Electron capture from hydrogen (n = 3) into N⁶⁺ (n = 16)

An electron in ℝ³ has H = −½Δ − 7/r_A − 1/r_B in atomic units, with A and B fixed R apart. In ξ = (r_A+r_B)/R and η = (r_B−r_A)/R, the level 18wσ of NH⁷⁺ has axial angular momentum m = 0, no node in ξ and 17 nodes in η, and 19xσ has one more in η (the names are those of the united atom). How close do their energies E come for 130 ≤ R ≤ 180?

Bounds are rounded outwards (lower ones down, upper ones up). Percentages and the tables' bounds on the gap come from the printed numbers.

A's n = 16 parabolic state with n₁ = 0, n₂ = 15 has E ≈ −0.09570 − 1/R − 360/(7R²) − 2860/R³, and B's n = 3 state with n₂ = 2 has E ≈ −1/18 − 7/R − 63/R² − 504/R³. To order 1/R these uncertified curves meet at 6/(185/4608) = 149, and with all their terms at 149. Their combinations have 15 + 2 = 17 or 18 nodes in η.

With E = −2p²/R², 2r_Ar_B(H−E) is the sum of X = −∂(ξ²−1)∂ + p²(ξ²−1) − 8Rξ on ξ > 1 and Y = −∂(1−η²)∂ + p²(1−η²) − 6Rη on |η| < 1. Both levels use X's lowest eigenvalue α, with Y's 18th or 19th β. Those never coincide, so 18wσ and 19xσ can't cross. As α + β grows with p and vanishes at a level, the level is above a trial energy exactly when α + β > 0 there. On Laguerre and Legendre series, X and Y are diagonal plus a sum of squares. Dropping the squares beyond a cut gives exact floors under α and β, and zeroing the coefficients beyond it gives ceilings.
At R = 146.6473 and p = 33.84169, 18wσ has α ≤ −1124.4229 and β ≤ 1124.4224, so α + β ≤ −0.0005, and 19xσ has α ≥ −1124.4230 and β ≥ 1124.4237, so α + β ≥ 0.0007. In Y, 1145(1−η²) − 879.9η crests at η = −0.38 with the value 1314.0, 189.6 above 18wσ's β ≈ 1124.4, so the electron has to tunnel from B to A.

At 146.6473, cuts at N Laguerre and L Legendre terms give:
N | L | 18wσ | 19xσ | apart by at least | time
3 | 41 | [−0.174, −0.106] | [−0.153, −0.101] | overlap | 30 ms
3 | 45 | [−0.1088, −0.1065] | [−0.1075, −0.1053] | overlap | 30 ms
4 | 49 | [−0.10666, −0.10650] | [−0.10652, −0.10645] | overlap | 30 ms
4 | 53 | [−0.1065107, −0.1065089] | [−0.1065102, −0.1065084] | overlap | 40 ms
5 | 57 | [−0.106509041, −0.106509030] | [−0.106508737, −0.106508726] | 0.000000293 | 40 ms
6 | 61 | [−0.106509031, −0.106509030] | [−0.106508728, −0.106508727] | 0.000000302 | 40 ms

From 130 to 180 the two trade places. The last column has each one's probability (uncertified) of being on B's side of the crest in Y's potential.
R | 18wσ | 19xσ | gap ≤ | on B
130 | [−0.1136, −0.1135] | [−0.1091, −0.1090] | 0.0046 | >0.99, <0.01
146.645 | [−0.10650978, −0.10650977] | [−0.10650912, −0.10650911] | 6.7×10⁻⁷ | 0.94, 0.06
146.646 | [−0.10650943, −0.10650942] | [−0.10650898, −0.10650897] | 4.6×10⁻⁷ | 0.87, 0.13
146.6473 | [−0.1065090310, −0.1065090309] | [−0.1065087271, −0.1065087270] | 3.04×10⁻⁷ | 0.51, 0.49
146.6485 | [−0.10650880, −0.10650879] | [−0.10650837, −0.10650836] | 4.4×10⁻⁷ | 0.15, 0.85
146.65 | [−0.10650859, −0.10650858] | [−0.10650785, −0.10650784] | 7.5×10⁻⁷ | 0.04, 0.96
180 | [−0.1036, −0.1035] | [−0.0966, −0.0965] | 0.0071 | <0.01, >0.99

A table says nothing between its rows, but the product RE falls as R grows, by the virial theorem. So on a stretch [x, y] the gap is at least (y × 19xσ's floor at y − x × 18wσ's ceiling at x)/y. For instance,
on [169, 180], (169×0.1043 − 180×0.0966)/180 ≥ 0.00132;
on [161.7, 169], (161.7×0.1049 − 169×0.0994)/169 ≥ 0.000968;
on [156.8, 161.7], (156.8×0.1054 − 161.7×0.1015)/161.7 ≥ 0.000706;
on [146.64743, 146.6476], (146.64743×0.10650899 − 146.6476×0.10650865)/146.6476 ≥ 2.16×10⁻⁷;
on [146.64726, 146.64743], (146.64726×0.10650904 − 146.64743×0.1065087)/146.64743 ≥ 2.16×10⁻⁷;
on [146.64709, 146.64726], (146.64709×0.10650908 − 146.64726×0.10650874)/146.64726 ≥ 2.16×10⁻⁷;
on [134.9, 139.1], (134.9×0.1113 − 139.1×0.1076)/139.1 ≥ 0.000339;
on [130, 134.9], (130×0.1135 − 134.9×0.1082)/134.9 ≥ 0.00117.
61 stretches prove a gap of at least 2.00×10⁻⁷, 83 stretches (3.8 s) prove 2.80×10⁻⁷, and 141 stretches (6.5 s) prove 3.00×10⁻⁷. So the least gap is in [3.00×10⁻⁷, 3.04×10⁻⁷], which fixes it to 1.3%; its top end is 0.00055% of hydrogen's n = 3 binding energy.

The slopes of the two series differ by 6/R² + 23.1/R³ − 7069/R⁴ = 0.000270 at R = 147. With that, Landau–Zener theory (no bound) gives even odds of capture in one passage at the radial speed π(3.04×10⁻⁷)²/(2 ln 2 × 0.000270) = 7.8×10⁻¹⁰.